Two bosons in a tilted box, in one dimension

Two bosons (ħ = m = 1) move in the continuum between hard walls at x = ±3, in the potential v(x) = 0.05x. They have the Rydberg-dressed repulsion w(r) = 0.5/[1 + r⁶]. E is the lowest level, and E′ the second level.

Bounds, including those on one-particle levels, are rounded outwards (lower ones down, upper ones up). Gaps come from the printed numbers.

The lowest one-particle levels are:
orbital | free wavenumber | energy to first order in v | certified at least
1 | (1/6)π | 0.137 + 0 | 0.130
2 | (1/3)π | 0.548 + 0 | 0.550
3 | (1/2)π | 1.234 + 0 | 1.234
4 | (2/3)π | 2.193 + 0 | 2.194
Dropping w gives E ≥ 2 × 0.130 = 0.260.

A preliminary trial state gives E ≤ 0.47. Bazley's inequality w ≥ P[P(w + c)⁻¹P]⁻¹P − c holds for any projection P and shift c > 0. If P keeps the orbital products with energy under the cutoff 0.47 + c, all others stay at or above 0.47, and a finite matrix gives the bound. For the orbitals (1,1) alone, ⟨w⟩ ≈ 0.245 would become 1/2.932 − 0.2 ≈ 0.141 at c = 0.2. The cutoff 0.67 keeps one state and gives 0.401. The final trial state's main configurations in the first eight orbitals have these uncertified weights.
orbitals | energy | in that matrix's lowest state | in the final trial state
(1,1) | 2 × 0.130 = 0.260 | 1.0000 | 0.9616
(2,2) | 2 × 0.550 = 1.100 | left out | 0.0243
(1,3) | 0.130 + 1.234 = 1.364 | left out | 0.0083
(1,2) | 0.130 + 0.550 = 0.680 | left out | 0.0035
(3,3) | 2 × 1.234 = 2.468 | left out | 0.0013
(2,4) | 0.550 + 2.194 = 2.744 | left out | 0.0005
all others | – | under 0.0005 | 0.0005

Rayleigh–Ritz gives upper bounds, and gaps are relative to w's effect, 0.209.
c | cutoff | states | lower | upper | gap | time
0.2 | 0.67 | 1 | 0.40 | 0.51 | 53% | 20 ms
0.7 | 1.17 | 3 | 0.455 | 0.485 | 14% | 20 ms
3 | 3.47 | 9 | 0.4680 | 0.4695 | 0.72% | 20 ms
10 | 10.47 | 29 | 0.468571 | 0.468669 | 0.047% | 20 ms
30 | 30.47 | 85 | 0.4686152 | 0.4686181 | 0.0014% | 30 ms
At the fixed cutoff 10.47, c = 0.5 gives 0.467444, c = 5 gives 0.468479, c = 10 gives 0.468571 and c = 11 gives only the omitted states' 10.47 − 11 = −0.53. Altogether 0.4686152 ≤ E ≤ 0.4686181.

The same method encloses the other states.
state | bound without w | main orbitals and weight | lower | upper | minus E
second level | 0.680 | (1,2), 97% | 0.9523852 | 0.9523881 | [0.4837671, 0.4837729]
third level | 1.100 | (2,2), 90% | 1.2847715 | 1.2847755 | [0.8161534, 0.8161603]

Other repulsions give:
w | E | E′ − E
0.05/[1 + r⁶] | [0.28420, 0.28421] | [0.42561, 0.42563]
0.125/[1 + r⁶] | [0.31907, 0.31908] | [0.43399, 0.43402]
0.25/[1 + r⁶] | [0.37352, 0.37354] | [0.44917, 0.44920]
0.75/[1 + r⁶] | [0.54604, 0.54606] | [0.52271, 0.52275]